Raising a lower bound a few operators at a time: one C–C σ bond and one C–H σ bond of pyrrolidine with its C5–H14 bond stretched to 1.55 Å

Pyrrolidine (C₄H₉N, SMILES C1CCNC1, with its heavy atoms numbered from the left), with its C5–H14 bond stretched from 1.09 to 1.55 Å. Bond lengths in Å: C1–C5 1.54. We keep 4 electrons in 5 localized RHF/6-31G orbitals, and freeze the other 36. Filled in the mean field: 1 = σ(C1–C5), 2 = σ(C5–H14). Empty: 3 = σ*(C5–H14), 4 = σ*(C1–C5), 5 = outer s(H14). Outer orbitals lie beyond the valence shells.

Let a_p and b_p remove an up and a down electron from orbital p, and E_pq = a_p†a_q + b_p†b_q. Then H = Σ h_pq E_pq + ½ Σ (pq|rs) (E_pq E_rs − δ_qr E_ps) is defined by these rounded integrals, with h_pq = h_qp and (pq|rs) = (qp|rs) = (rs|pq). Any others are set to zero. That can drop small repulsion integrals. With that and the rounding, this H is only a model of the active space. Energies are in millihartree.
h11 = −2102, h22 = −1724, h33 = −1347, h44 = −1184, h55 = −375, h12 = −106, h13 = −39, h14 = 146, h15 = −4, h23 = −192, h24 = 44, h25 = 156, h34 = 47, h35 = 86, h45 = 2
(11|11) = 683, (11|22) = 357, (11|33) = 391, (11|44) = 618, (11|55) = 241, (22|22) = 546, (22|33) = 533, (22|44) = 354, (22|55) = 466, (33|33) = 561, (33|44) = 391, (33|55) = 459, (44|44) = 608, (44|55) = 237, (55|55) = 542
(12|12) = 16, (13|13) = 20, (14|14) = 152, (23|23) = 160, (24|24) = 15, (25|25) = 73, (34|34) = 21, (35|35) = 86
(11|12) = 8, (11|13) = −5, (11|14) = −9, (11|23) = 108, (11|24) = −29, (11|25) = −29, (11|34) = −7, (11|45) = −18, (22|12) = 24, (22|13) = 27, (22|14) = −74, (22|23) = −9, (22|25) = −99, (22|34) = −12, (22|35) = 82, (33|12) = 19, (33|13) = 21, (33|14) = −93, (33|23) = 11, (33|25) = −103, (33|34) = −4, (33|35) = 81, (33|45) = −6, (44|12) = 4, (44|13) = −6, (44|23) = 111, (44|24) = −22, (44|25) = −30, (44|45) = −18, (55|12) = 9, (55|13) = 20, (55|14) = −30, (55|23) = −132, (55|24) = 6, (55|25) = −106, (55|34) = −13, (55|35) = 123
(12|13) = 16, (12|14) = −14, (12|23) = 10, (12|24) = −11, (12|34) = −14, (13|14) = −8, (13|24) = −12, (13|25) = −5, (13|34) = −18, (13|35) = 5, (14|15) = −5, (14|23) = −45, (14|24) = −7, (14|25) = 14, (14|34) = −8, (14|35) = 4, (23|24) = −8, (23|25) = 34, (23|34) = 8, (23|35) = −69, (24|34) = 16, (25|35) = −72, (34|35) = −5

E₀ is the lowest energy of this finite-basis H for 4 electrons with total spin 0. ⟨H⟩ is linear in the moments γ_pq = ⟨E_pq⟩ and Γ(pq|rs) = ⟨E_pq E_rs⟩ − δ_qr γ_ps, the spin-free one- and two-electron reduced density matrices (RDMs). As H is real, we can take the state to be real, with γ_pq = γ_qp and Γ(pq|rs) = Γ(rs|pq) = Γ(qp|sr). Minimizing ⟨H⟩ over all values of the moments that meet a chosen set of necessary conditions is a semidefinite program, and gives a lower bound (the variational 2-RDM method, or bootstrap).

Our operators are the excitations E_pq, the triplet excitations M_pq = √6 b_p†a_q, the singlet pairs S_pq = b_q a_p + b_p a_q, the triplet pairs T_pq = √6 a_q a_p, the hole pairs S† and T†, and c_p = √2 a_p and c†. The square roots only clear fractions. Averaging a state over all directions of its spin leaves γ and Γ unchanged, so we always do so, for trial states too. Then γ and Γ determine the averages of our operators' products. Normal ordering gives
⟨S_pq†S_rs⟩ = Γ(pr|qs) + Γ(ps|qr)
⟨T_pq†T_rs⟩ = Γ(pr|qs) − Γ(ps|qr)
For holes, add 2δ_pq w_rs + 2δ_rs w_pq − δ_ps w_rq − δ_rq w_ps to each Γ(pq|rs), where w = δ − γ.

The N-representability conditions that we impose are:
- Sum rules, two for the number of electrons and one for the total spin: Σ γ_pp = 4, Σ_r Γ(pq|rr) = 3γ_pq and Σ_r Γ(pr|rq) = 0.
- Box bounds: 0 ≤ γ_pp ≤ 2, 0 ≤ Γ(pp|qq) ≤ 4, and any other γ is within ±1 and Γ within ±2.
- ⟨A†A⟩ ≥ 0 for each single operator A above.
- The square O†O has ⟨O†O⟩ ≥ 0 for every real combination O of the operators in a chosen basis, so that their moment matrix ⟨A†B⟩ is positive semidefinite. It has a block for each type of operator, and the constant 1 counts as type E. Complete blocks give the P (S, T), Q (S†, T†) and G (E, M) conditions.

This H is small enough to diagonalize, so we do that first. To make a trial state, we take the main kets of the exact lowest state, and optimize and round their amplitudes. This trial state, which we don't normalize, gives an upper bound. In its kets, pq creates the singlet pair a_p†b_q† + a_q†b_p†, and pp creates a_p†b_p†.
ψ = 500|11 22⟩ − 85|11 33⟩ − 42|22 44⟩ − 12|11 55⟩ + 8|33 44⟩ − 7|12 34⟩ + 6|14 23⟩ − 5|11 25⟩ + 5|11 34⟩ − 5|22 33⟩ + 4|11 23⟩ − 4|12 33⟩ − 4|12 44⟩ − 4|14 25⟩ − 3|11 44⟩ − 2|14 33⟩ + 2|15 22⟩ + 2|22 34⟩
Its energy is U ≈ −5073.543, and its correlation energy, counted from its first ket, is 47. The orbitals hold 1.98, 1.94, 0.06, 0.02 and 0.00 electrons. By the gap we mean U minus the lower bound, and by a gain or loss a rise or fall of the lower bound. We also solve with complete blocks beforehand, and use that bound and E₀ to judge our progress and decide when to stop.

We start with these operators in the basis:
Complete blocks: E, M
The bound is then −5080.86.

At each step we look for single operators or small groups that would rule out the current minimizer, and shortlist them, mainly by cheap estimates that use ψ. We try each candidate by solving again, and keep the one that raises the bound most per operator. Those that we show or work through are picked afterwards: the winner, and a sample that favours large gains and violations. Choices are made before rounding, and ties or very near ties are broken arbitrarily. Gains, losses and computed bounds follow from the rounded gaps, so a very small gain or loss shows as zero. Moments, matrix entries, weights and other diagnostics are each rounded from unrounded values, so they can disagree in the last digits, or show as zero when small. Numbers are computed in floating point unless they are called proved. Proved bounds are rounded outwards, and the windows between them come from the printed numbers, as do percentages. By the minimizer we mean the optimal moments, taken near their analytic centre if they aren't unique.

The dual solution is a certificate: it writes ⟨H⟩ as the bound plus nonnegative terms, such as weighted squares. A term's slack is its value in ψ, so the slacks add up to the gap and show where the bound, or ψ, falls short. In a tight certificate, an operator's square can therefore have a large weight only if the operator nearly annihilates ψ. A certificate's split into squares isn't unique, so squares that we quote in different places can come from different splits. If a square averages to −v at the minimizer, forcing it up to zero should raise the bound by about kv²/2, where k is its stiffness. A new operator often gains more than that, since it allows other squares too. One extra solve gives the stiffness of every square: 1/k = gᵀ(∇²Φ)⁻¹g, where g is the gradient of that average with respect to the independent moments, and Φ = −μ Σ log det is the interior-point solver's barrier, summed over the blocks and scalar inequalities, at the central path's point with μ = gap/200.

Step 1. The gap is 7.32. We try 22 candidates, and show 9.
Terms with most slack, taking at most one from each block: the square of E34 − 0.96 E12 + 0.59 E24 − 0.53 E13 + … with weight 45 has 1.4; the square of M13 − 0.89 M24 − 0.46 M14 + 0.17 M23 + … with weight 16 has 1.0.
(a) The minimizer has Γ(13|13) = −0.17 (−0.02 in ψ; coefficient 20 in ⟨H⟩, counting every term with this moment). For A = S11†, B = S33† and C = S44†,
⟨A†A⟩ = 4 − 4γ11 + 2Γ(11|11) = 0.042
⟨A†B⟩ = 2Γ(13|13) = −0.35, ⟨B†B⟩ = 4 − 4γ33 + 2Γ(33|33) = 3.86
⟨A†C⟩ = 2Γ(14|14) = −0.40, ⟨B†C⟩ = 2Γ(34|34) = 0.01, ⟨C†C⟩ = 4 − 4γ44 + 2Γ(44|44) = 3.95
So O = A + 0.1B + 0.1C has ⟨O†O⟩ = −0.030, against 0.033 in ψ.
Adding S11†, S33† and S44† would give the enlarged matrix the lowest eigenvalue −0.030, whose eigenvector's square has stiffness 2600, which suggests a gain of 1.2. They gain 1.32.
(b) The minimizer has Γ(25|25) = −0.079 (−0.046 in ψ; coefficient 73 in ⟨H⟩), Γ(22|22) = 1.93 and Γ(55|55) = 0.0016. For O = S55 + 0.04 S22,
⟨O†O⟩ = 2Γ(55|55) + 0.0032Γ(22|22) + 0.16Γ(25|25) = 0.0032 + 0.0062 − 0.0126 = −0.0032, against 0.0010 in ψ.
Adding S22 and S55 would give eigenvalue −0.0033 and stiffness 10000, so we expect 0.05. They gain 0.06.
(c) The minimizer has Γ(35|35) = −0.010 (0.008 in ψ; coefficient 86 in ⟨H⟩), Γ(23|23) = −0.35 and Γ(33|33) = 0.064. For O = S55 + 0.9 S33 + 0.2 S22,
⟨O†O⟩ = 2Γ(55|55) + 1.62Γ(33|33) + 0.08Γ(22|22) + 3.6Γ(35|35) + 0.8Γ(25|25) + 0.72Γ(23|23) = 0.003 + 0.104 + 0.154 − 0.036 − 0.063 − 0.252 = −0.090, against 0.0029 in ψ.
Adding S22, S33 and S55 would give eigenvalue −0.049 and stiffness 1600, so we expect 1.9. They gain 1.89.
Gains from other candidates: S14 and S23 → 0.23; S22, S33 and S44 → 0.49; S23 and S44 → 0.01; S23 and S55 → 0.03; S11†, S22† and S33† → 0.65; T13, T14 and T23 → 0.07.
We keep S22, S33 and S55. To see why S33 and S22 go together, note that S33|11 33⟩ = S22|11 22⟩. These kets have amplitudes −85 and 500 in ψ, so they cancel in S33 + 0.17 S22. Its square averages to 0.0010 in ψ, against 0.11 for S33 alone. The new certificate has S22 in the square of S55 + 0.56 S33 + 0.12 S22, with weight 77, and its cross terms with S22 supply 38 of the coefficient 73 of Γ(25|25) in ⟨H⟩.

Step 2. The gap is 5.43. We try 22 candidates.
Slack in each block or other part of the certificate, leaving out any that rounds to zero: single operators 0.1, E 3.1, M 2.2.
Terms with most slack: the square of E34 − 0.93 E12 − 0.68 E13 + 0.47 E24 + … with weight 51 has 1.6; the square of M13 − 0.83 M24 − 0.32 M35 + 0.26 M44 + … with weight 18 has 1.1.
The off-diagonal moments that lower the minimizer's energy most, relative to ψ, are Γ(14|14) = −0.201 (−0.167 in ψ; coefficient 152 in ⟨H⟩), Γ(13|13) = −0.17 (−0.02 in ψ; coefficient 20 in ⟨H⟩) and Γ(24|24) = −0.16 (−0.01 in ψ; coefficient 15 in ⟨H⟩).
As a check, we then solve for each operator not yet in block S, with these gains: S11 → 0.92; S12 → 0.01; S13 → 0.00; S14 → 0.01; S15 → 0.02; S23 → 0.22; S24 → 0.01; S25 → 0.02; S34 → 0.00; S35 → 0.10; S44 → 0.47; S45 → 0.01.
The best of these is also the best of our candidates. We keep S11, which takes a singlet pair from σ(C1–C5).

Step 3. The gap is 4.51. We try 22 candidates, and show 9.
(a) The minimizer has Γ(34|35) = −0.0021 (−0.0001 in ψ; coefficient −10 in ⟨H⟩) and Γ(23|23) = −0.341 (−0.329 in ψ; coefficient 160 in ⟨H⟩). For A = S45, B = S33 and C = S22,
⟨A†A⟩ = Γ(44|55) + Γ(45|54) = 0.00176
⟨A†B⟩ = 2Γ(34|35) = −0.00415, ⟨B†B⟩ = 2Γ(33|33) = 0.1305
⟨A†C⟩ = 2Γ(24|25) = −0.0042, ⟨B†C⟩ = 2Γ(23|23) = −0.682, ⟨C†C⟩ = 2Γ(22|22) = 3.86
So O = A + 0.46B + 0.08C has ⟨O†O⟩ = −0.00061, against 0.00013 in ψ.
Adding S45 would give eigenvalue −0.0035 and stiffness 1400, so we expect 0.01. It gains 0.01.
(b) The minimizer has Γ(24|24) = −0.13 (−0.01 in ψ; coefficient 15 in ⟨H⟩), Γ(13|13) = −0.10 (−0.02 in ψ; coefficient 20 in ⟨H⟩), Γ(11|11) = 1.97, Γ(12|12) = 0.01, Γ(14|14) = −0.19, Γ(22|22) = 1.93, Γ(23|23) = −0.34, Γ(33|33) = 0.065, Γ(34|34) = 0.005 and Γ(44|44) = 0.019. For O = S44 + 0.9 S33 + 0.2 S22 + 0.1 S11,
⟨O†O⟩ = 2Γ(44|44) + 1.62Γ(33|33) + 0.08Γ(22|22) + 0.02Γ(11|11) + 3.6Γ(34|34) + 0.8Γ(24|24) + 0.4Γ(14|14) + 0.72Γ(23|23) + 0.36Γ(13|13) + 0.08Γ(12|12) = 0.337 (diagonal) − 0.442 (cross terms) = −0.105, against 0.009 in ψ.
Adding S44 would give eigenvalue −0.062 and stiffness 340, so we expect 0.65. It gains 0.87.
Gains from other candidates: S12 → 0.08; S14 → 0.07; S23 → 0.39; S11†, S23† and S44† → 0.14; S14† and S23† → 0.04; T14, T23 and T25 → 0.21; T23 and T25 → 0.13.
We keep S44, which takes a singlet pair from σ*(C1–C5). Note that S44|22 44⟩ = S11|11 22⟩. These kets have amplitudes −42 and 500 in ψ, so they cancel in S44 + 0.084 S11. Its square averages to 0.00067 in ψ, against 0.029 for S44 alone. The new certificate has S44 in the square of S44 + 0.41 S33 − 0.13 S55 + 0.11 S11 + 0.1 S22, with weight 31, and its cross terms with S44 supply 12 of the coefficient 15 of Γ(24|24) in ⟨H⟩.

Step 4. The gap is 3.64. We try 22 candidates, and show 8.
Slack by part: single operators 0.07, E 2.00, M 1.17, S 0.40.
Terms with most slack: the square of E34 − 0.74 E13 + 0.69 E14 + 1.43 + … with weight 45 has 0.9; the square of M44 + 0.78 M11 − 0.53 M14 − 0.44 M45 + … with weight 40 has 0.6; the square of S33 + 0.57 S44 + 0.35 S55 + 0.2 S22 + … with weight 45 has 0.36.
(a) The minimizer has Γ(13|13) = −0.09 (−0.02 in ψ; coefficient 20 in ⟨H⟩) and Γ(14|14) = −0.180 (−0.167 in ψ; coefficient 152 in ⟨H⟩). For A = S11†, B = S44† and C = S33†,
⟨A†A⟩ = 4 − 4γ11 + 2Γ(11|11) = 0.0342
⟨A†B⟩ = 2Γ(14|14) = −0.359, ⟨B†B⟩ = 4 − 4γ44 + 2Γ(44|44) = 3.96
⟨A†C⟩ = 2Γ(13|13) = −0.185, ⟨B†C⟩ = 2Γ(34|34) = 0.04, ⟨C†C⟩ = 4 − 4γ33 + 2Γ(33|33) = 3.87
So O = A + 0.1B + 0.05C has ⟨O†O⟩ = −0.0064, against 0.0074 in ψ.
Adding S11†, S33† and S44† would give eigenvalue −0.0069 and stiffness 6900, so we expect 0.16. They gain 0.26.
(b) The minimizer has γ33 = 0.066 (0.059 in ψ) and Γ(12|43) = 0.007 (0.001 in ψ; coefficient −28 in ⟨H⟩). For A = T14†, B = T23† and C = T24†,
⟨A†A⟩ = 6 − 3γ11 − 3γ44 + Γ(11|44) − Γ(14|41) = 0.0065
⟨A†B⟩ = Γ(12|43) − Γ(13|42) = 0.0075, ⟨B†B⟩ = 6 − 3γ22 − 3γ33 + Γ(22|33) − Γ(23|32) = 0.0078
⟨A†C⟩ = −3γ12 + Γ(12|44) − Γ(14|42) = −0.015, ⟨B†C⟩ = −3γ34 + Γ(22|34) − Γ(23|42) = 0.010, ⟨C†C⟩ = 6 − 3γ22 − 3γ44 + Γ(22|44) − Γ(24|42) = 0.18
So O = A − 0.9B + 0.1C has ⟨O†O⟩ = −0.0037, against 0.0055 in ψ.
Adding T14†, T23† and T24† would give eigenvalue −0.0021 and stiffness 8200, so we expect 0.02. They gain 0.04.
Gains from other candidates: S14 → 0.05; S23 → 0.47; S35 → 0.19; S11†, S22† and S33† → 0.24; T13, T14 and T23 → 0.27; T23 and T25 → 0.15.
We keep S23, which takes a singlet pair from σ(C5–H14) and σ*(C5–H14). Since S23 takes an electron from the nearly empty σ*(C5–H14), it nearly annihilates ψ, and its square averages to only 0.0034 there. The new certificate has S23 in the square of S55 − 0.4 S23 − 0.29 S44 − 0.14 S33 + …, with weight 75, and its cross terms with S23 supply −120 of the coefficient −144 of Γ(25|35) in ⟨H⟩.

Step 5. The gap is 3.17. We try 22 candidates, and show 10.
(a) The minimizer has Γ(13|13) = −0.09 (−0.02 in ψ; coefficient 20 in ⟨H⟩). For A = S35, B = S33, C = S22 and D = S11,
⟨A†A⟩ = Γ(33|55) + Γ(35|53) = 0.0001
⟨A†B⟩ = 2Γ(33|35) = −0.0015, ⟨B†B⟩ = 2Γ(33|33) = 0.1235
⟨A†C⟩ = 2Γ(23|25) = −0.0047, ⟨B†C⟩ = 2Γ(23|23) = −0.6683, ⟨C†C⟩ = 2Γ(22|22) = 3.87
⟨A†D⟩ = 2Γ(13|15) = 0.000, ⟨B†D⟩ = 2Γ(13|13) = −0.173, ⟨C†D⟩ = 2Γ(12|12) = −0.01, ⟨D†D⟩ = 2Γ(11|11) = 3.95
So O = A + 0.9B + 0.16C + 0.04D has ⟨O†O⟩ = −0.0037, against 0.0047 in ψ.
Adding S35 would give eigenvalue −0.0026 and stiffness 4800, so we expect 0.02. It gains 0.14.
(b) The minimizer has Γ(12|43) = 0.008 (0.001 in ψ; coefficient −28 in ⟨H⟩). For A = T14 and B = T23,
⟨A†A⟩ = Γ(11|44) − Γ(14|41) = 0
⟨A†B⟩ = Γ(12|43) − Γ(13|42) = 0.0087, ⟨B†B⟩ = Γ(22|33) − Γ(23|32) = 0.006
So O = A − 0.7B has ⟨O†O⟩ = −0.0092, against 0.0024 in ψ.
Adding T14 and T23 would give eigenvalue −0.0064 and stiffness 9800, so we expect 0.20. They gain 0.26.
Gains from other candidates: S12 → 0.08; S14 → 0.08; S25 → 0.07; S45 → 0.10; S11†, S22† and S33† → 0.15; S11†, S22†, S33† and S44† → 0.64; T13†, T14†, T23† and T24† → 0.15; T14†, T23† and T35† → 0.04.
We keep S11†, S22†, S33† and S44†. Note that S11†|22 44⟩ = S44†|11 22⟩. These kets have amplitudes −42 and 500 in ψ, so they cancel in S11† + 0.084 S44†. Its square averages to 0.00055 in ψ, against 0.029 for S11† alone. The new certificate has S44† in the square of S11† + 0.23 S22† + 0.1 S44† + 0.07 S33†, with weight 49, and its cross terms with S44† supply 4.3 of the coefficient 15 of Γ(24|24) in ⟨H⟩.

Step 6. The gap is 2.531. We try 25 candidates, and show 8.
Terms with most slack: the square of E14 − E11 + 0.98 E34 + 2.5 + … with weight 35 has 0.5; the square of M14 − 0.96 M44 − 0.91 M11 − 0.29 M13 + … with weight 51 has 0.40.
(a) The minimizer has Γ(12|43) = 0.011 (0.001 in ψ; coefficient −28 in ⟨H⟩). For A = S14 and B = S23,
⟨A†A⟩ = Γ(11|44) + Γ(14|41) = 0.003
⟨A†B⟩ = Γ(12|43) + Γ(13|42) = 0.0089, ⟨B†B⟩ = Γ(22|33) + Γ(23|32) = 0.004
So O = A − B has ⟨O†O⟩ = −0.011, against 0.0052 in ψ.
Adding S14 would give eigenvalue −0.0057 and stiffness 15000, so we expect 0.24. It gains 0.332.
(b) The minimizer has Γ(12|43) = 0.011 (0.001 in ψ; coefficient −28 in ⟨H⟩) and γ44 = 0.0190 (0.0168 in ψ). For A = T14† and B = T23†,
⟨A†A⟩ = 6 − 3γ11 − 3γ44 + Γ(11|44) − Γ(14|41) = 0.004
⟨A†B⟩ = Γ(12|43) − Γ(13|42) = 0.013, ⟨B†B⟩ = 6 − 3γ22 − 3γ33 + Γ(22|33) − Γ(23|32) = 0.007
So O = A − 0.9B has ⟨O†O⟩ = −0.014, against 0.0067 in ψ.
Adding T14† and T23† would give eigenvalue −0.0079 and stiffness 5900, so we expect 0.18. They gain 0.172.
(c) The minimizer has Γ(22|35) = −0.0023 (−0.0007 in ψ; coefficient 164 in ⟨H⟩) and Γ(23|52) = 0.0000 (−0.0007 in ψ; coefficient 68 in ⟨H⟩). For A = T25 and B = T23,
⟨A†A⟩ = Γ(22|55) − Γ(25|52) = 0
⟨A†B⟩ = Γ(22|35) − Γ(23|52) = −0.0023, ⟨B†B⟩ = Γ(22|33) − Γ(23|32) = 0.0037
So O = A + 0.5B has ⟨O†O⟩ = −0.0014, against 0.00063 in ψ.
Adding T23 and T25 would give eigenvalue −0.0011 and stiffness 86000, so we expect 0.052. They gain 0.121.
Gains from other candidates: S15 → 0.009; S45 → 0.062; S23† → 0.055; S34† → 0.013; T14 and T23 → 0.468.
We keep S14, which takes a singlet pair from σ(C1–C5) and σ*(C1–C5). Since S14 takes an electron from the nearly empty σ*(C1–C5), it nearly annihilates ψ, and its square averages to only 0.0037 there. The new certificate has S14 in the square of S14 − 0.97 S23 + …, with weight 48.

Step 7. The gap is 2.199. We try 24 candidates, and show 10.
(a) The minimizer has Γ(12|43) = 0.006 (0.001 in ψ; coefficient −28 in ⟨H⟩) and γ33 = 0.0617 (0.0589 in ψ). For A = T14† and B = T23†,
⟨A†A⟩ = 6 − 3γ11 − 3γ44 + Γ(11|44) − Γ(14|41) = 0.0044
⟨A†B⟩ = Γ(12|43) − Γ(13|42) = 0.0091, ⟨B†B⟩ = 6 − 3γ22 − 3γ33 + Γ(22|33) − Γ(23|32) = 0.007
So O = A − 0.9B has ⟨O†O⟩ = −0.0063, against 0.0067 in ψ.
Adding T14† and T23† would give eigenvalue −0.0034 and stiffness 5000, so we expect 0.029. They gain 0.021.
(b) The minimizer has Γ(23|25) = −0.004 (0.000 in ψ; coefficient 68 in ⟨H⟩) and Γ(33|35) = −0.0006 (0.0000 in ψ; coefficient 162 in ⟨H⟩). For A = S35, B = S33, C = S22 and D = S11,
⟨A†A⟩ = Γ(33|55) + Γ(35|53) = 0.0000
⟨A†B⟩ = 2Γ(33|35) = −0.0013, ⟨B†B⟩ = 2Γ(33|33) = 0.1204
⟨A†C⟩ = 2Γ(23|25) = −0.0075, ⟨B†C⟩ = 2Γ(23|23) = −0.665, ⟨C†C⟩ = 2Γ(22|22) = 3.87
⟨A†D⟩ = 2Γ(13|15) = −0.008, ⟨B†D⟩ = 2Γ(13|13) = −0.09, ⟨C†D⟩ = 2Γ(12|12) = 0.02, ⟨D†D⟩ = 2Γ(11|11) = 3.96
So O = A + 0.5B + 0.09C + 0.01D has ⟨O†O⟩ = −0.0017, against 0.00038 in ψ.
Adding S35 would give eigenvalue −0.0022 and stiffness 5700, so we expect 0.014. It gains 0.174.
(c) The minimizer has Γ(12|43) = 0.006 (0.001 in ψ; coefficient −28 in ⟨H⟩) and Γ(13|42) = −0.0028 (0.0002 in ψ; coefficient −24 in ⟨H⟩). For A = T14 and B = T23,
⟨A†A⟩ = Γ(11|44) − Γ(14|41) = 0
⟨A†B⟩ = Γ(12|43) − Γ(13|42) = 0.009, ⟨B†B⟩ = Γ(22|33) − Γ(23|32) = 0.004
So O = A − 0.8B has ⟨O†O⟩ = −0.012, against 0.0026 in ψ.
Adding T14 and T23 would give eigenvalue −0.0072 and stiffness 5700, so we expect 0.15. They gain 0.218.
Gains from other candidates: S12 → 0.033; S13 → 0.022; S25 → 0.122; S45 → 0.076; S23† → 0.108; S55† → 0.006; T14†, T23† and T24† → 0.040.
We keep S35, which takes a singlet pair from σ*(C5–H14) and outer s(H14).

Step 8. The gap is 2.025. We try 22 candidates, and show 10.
Slack by part: single operators 0.12, E 0.98, M 0.52, S 0.35, S† 0.06.
(a) The minimizer has Γ(12|13) = −0.005 (0.000 in ψ; coefficient 32 in ⟨H⟩). For A = S11†, B = S23† and C = S44†,
⟨A†A⟩ = 4 − 4γ11 + 2Γ(11|11) = 0.033
⟨A†B⟩ = 2Γ(12|13) = −0.0101, ⟨B†B⟩ = 2 − γ22 − γ33 + Γ(22|33) + Γ(23|32) = 0.005
⟨A†C⟩ = 2Γ(14|14) = −0.348, ⟨B†C⟩ = 2Γ(24|34) = 0.001, ⟨C†C⟩ = 4 − 4γ44 + 2Γ(44|44) = 3.96
So O = A + 0.9B + 0.1C has ⟨O†O⟩ = −0.011, against 0.0061 in ψ.
Adding S23† would give eigenvalue −0.0083 and stiffness 1600, so we expect 0.055. It gains 0.095.
(b) The minimizer has Γ(12|43) = 0.006 (0.001 in ψ; coefficient −28 in ⟨H⟩) and Γ(13|42) = −0.0023 (0.0002 in ψ; coefficient −24 in ⟨H⟩). For A = T14 and B = T23,
⟨A†A⟩ = Γ(11|44) − Γ(14|41) = 0
⟨A†B⟩ = Γ(12|43) − Γ(13|42) = 0.0079, ⟨B†B⟩ = Γ(22|33) − Γ(23|32) = 0.003
So O = A − 0.8B has ⟨O†O⟩ = −0.011, against 0.0026 in ψ.
Adding T14 and T23 would give eigenvalue −0.0064 and stiffness 5200, so we expect 0.11. They gain 0.208.
Gains from other candidates: S12 → 0.055; S13 → 0.019; S25 → 0.102; S34† → 0.017; S55† → 0.008; T13, T14 and T23 → 0.259; T14†, T23† and T24† → 0.031; T14†, T23† and T35† → 0.019.
We keep T14 and T23. The new certificate has T14 in the square of T14 − 0.47 T23, with weight 71.

Step 9. The gap is 1.817. We try 25 candidates, and show 8.
(a) The minimizer has Γ(23|23) = −0.336 (−0.329 in ψ; coefficient 160 in ⟨H⟩) and Γ(24|25) = −0.004 (0.000 in ψ; coefficient 0 in ⟨H⟩). For A = S45, B = S55, C = S33 and D = S22,
⟨A†A⟩ = Γ(44|55) + Γ(45|54) = 0.0007
⟨A†B⟩ = 2Γ(45|55) = −0.0004, ⟨B†B⟩ = 2Γ(55|55) = 0.0031
⟨A†C⟩ = 2Γ(34|35) = −0.0011, ⟨B†C⟩ = 2Γ(35|35) = 0.0170, ⟨C†C⟩ = 2Γ(33|33) = 0.1211
⟨A†D⟩ = 2Γ(24|25) = −0.0080, ⟨B†D⟩ = 2Γ(25|25) = −0.1028, ⟨C†D⟩ = 2Γ(23|23) = −0.673, ⟨D†D⟩ = 2Γ(22|22) = 3.87
So O = A + 0.7B + 0.6C + 0.12D has ⟨O†O⟩ = −0.0022, against 0.00020 in ψ.
Adding S45 would give eigenvalue −0.0016 and stiffness 3300, so we expect 0.004. It gains 0.016.
(b) The minimizer has Γ(12|45) = −0.0018 (−0.0001 in ψ; coefficient 0 in ⟨H⟩). For A = S25, B = S14 and C = S55,
⟨A†A⟩ = Γ(22|55) + Γ(25|52) = 0.00087
⟨A†B⟩ = Γ(12|45) + Γ(15|42) = −0.00169, ⟨B†B⟩ = Γ(11|44) + Γ(14|41) = 0.0031
⟨A†C⟩ = 2Γ(25|55) = 0.0009, ⟨B†C⟩ = 2Γ(15|45) = 0.0009, ⟨C†C⟩ = 2Γ(55|55) = 0.0031
So O = A + 0.6B − 0.4C has ⟨O†O⟩ = −0.00070, against 0.0016 in ψ.
Adding S25 would give eigenvalue −0.0012 and stiffness 13000, so we expect 0.009. It gains 0.112.
Gains from other candidates: S12 → 0.061; S15 → 0.014; S14† → 0.023; S23† → 0.106; S34† → 0.017; T13 → 0.051.
We keep S25, which takes a singlet pair from σ(C5–H14) and outer s(H14). The new certificate has S25 in the square of S25 − 0.89 S35 − 0.42 S55 − 0.04 S22 + …, with weight 210, and its cross terms with S25 supply −32 of the coefficient −198 of Γ(22|25) in ⟨H⟩.

With 15 operators added, the bound is −5075.248 and the gap is 1.705. We stop here, because little is left to gain in this way.

To judge what completing one block would gain, we can add up kv²/2 over the negative eigenvectors that it would have at the last minimizer:
block | lowest eigenvalue | Σ kv²/2 | gain
S | −0.0023 | 0.034 | 0.099
S† | −0.013 | 0.16 | 0.158
T | −0.0022 | 0.024 | 0.121
T† | 0.0011 | 0 | 0.000
Completing every block, which gives all of P, Q and G, would leave a gap of 1.318. Adding the T1 and T2 conditions as well, ⟨O†O + OO†⟩ ≥ 0 for every cubic O, would leave 0.212.

To see which of the first 8 choices still matter, we take each out of the final basis in turn:
operators | gain when added | loss if removed now
S22, S33, S55 | 1.89 | 3.31
S11 | 0.92 | 0.442
S44 | 0.87 | 1.081
S23 | 0.47 | 0.569
S11†, S22†, S33†, S44† | 0.64 | 0.940
S14 | 0.332 | 0.087
S35 | 0.174 | 0.148
T14, T23 | 0.208 | 0.218

Call an orbital full if it holds over 1.5 electrons in ψ, empty if under 0.5, and otherwise half-full. This is what the bound loses when a whole class of operators is taken out of the basis, leaving aside the constant and any linear operators:
block | takes electrons from | puts them into | operators | loss
E | full | full | 4 | 6.47
E | empty | full | 6 | 36.2
E | full | empty | 6 | 35.8
E | empty | empty | 9 | 7.67
M | full | full | 4 | 0.504
M | empty | full | 6 | 4.34
M | full | empty | 6 | 4.02
M | empty | empty | 9 | 0.778
S | full, full | – | 2 | 2.99
S | empty, full | – | 3 | 0.616
S | empty, empty | – | 4 | 3.45
S† | – | full, full | 2 | 0.940
S† | – | empty, empty | 2 | 0.940
T | empty, full | – | 2 | 0.218

Every eigenstate is also stationary, with ⟨[H, E_pq]⟩ = 0, which is linear in the same moments.
This is what the most violated of these conditions would have gained at step 3, where the gap was 4.51 and our choice gained 0.87:
condition | value at the minimizer | gain
⟨[H, E12]⟩ = 0 | −1.4 | 0.02
⟨[H, E15]⟩ = 0 | −7.3 | 0.01
⟨[H, E34]⟩ = 0 | 0.80 | 0.01
Imposing them for all p and q gains 0.03 at that step, 0.012 with the final basis, and 0.000 with complete blocks.

The sum-of-squares certificate for the conditions that we chose, rounded to rational numbers and verified in exact arithmetic, proves E₀ ≥ −5075.249. These are some of its main squares:
weight | operator | slack
458 | E14 − 0.15 E11 − 0.14 E44 + 0.43 + … | 0.13
273 | E44 + 0.99 E11 + 0.34 E23 − 1.85 + … | 0.31
184 | E23 − 0.37 E35 + 0.19 E12 + 0.17 E32 + … | 0.16
86 | M14 − 0.51 M44 − 0.48 M11 − 0.17 M23 + … | 0.22
49 | M35 − 0.71 M22 − 0.71 M44 − 0.7 M11 + … | 0.05
22 | M23 + 0.36 M45 − 0.32 M15 − 0.19 M44 + … | 0.04
The sum E11 + E44 counts the electrons in σ(C1–C5) and σ*(C1–C5) together, and that number fluctuates much less than its parts: its variance is 0.0010 in ψ, against 0.031 for E11 alone.

With the trial state, we have proved −5075.249 ≤ E₀ ≤ −5073.542, a window of 1.707, or 3.6% of ψ's correlation energy. Our earlier diagonalization gave E₀ ≈ −5073.752, so the lower bound is off by 1.497 and the upper by 0.210.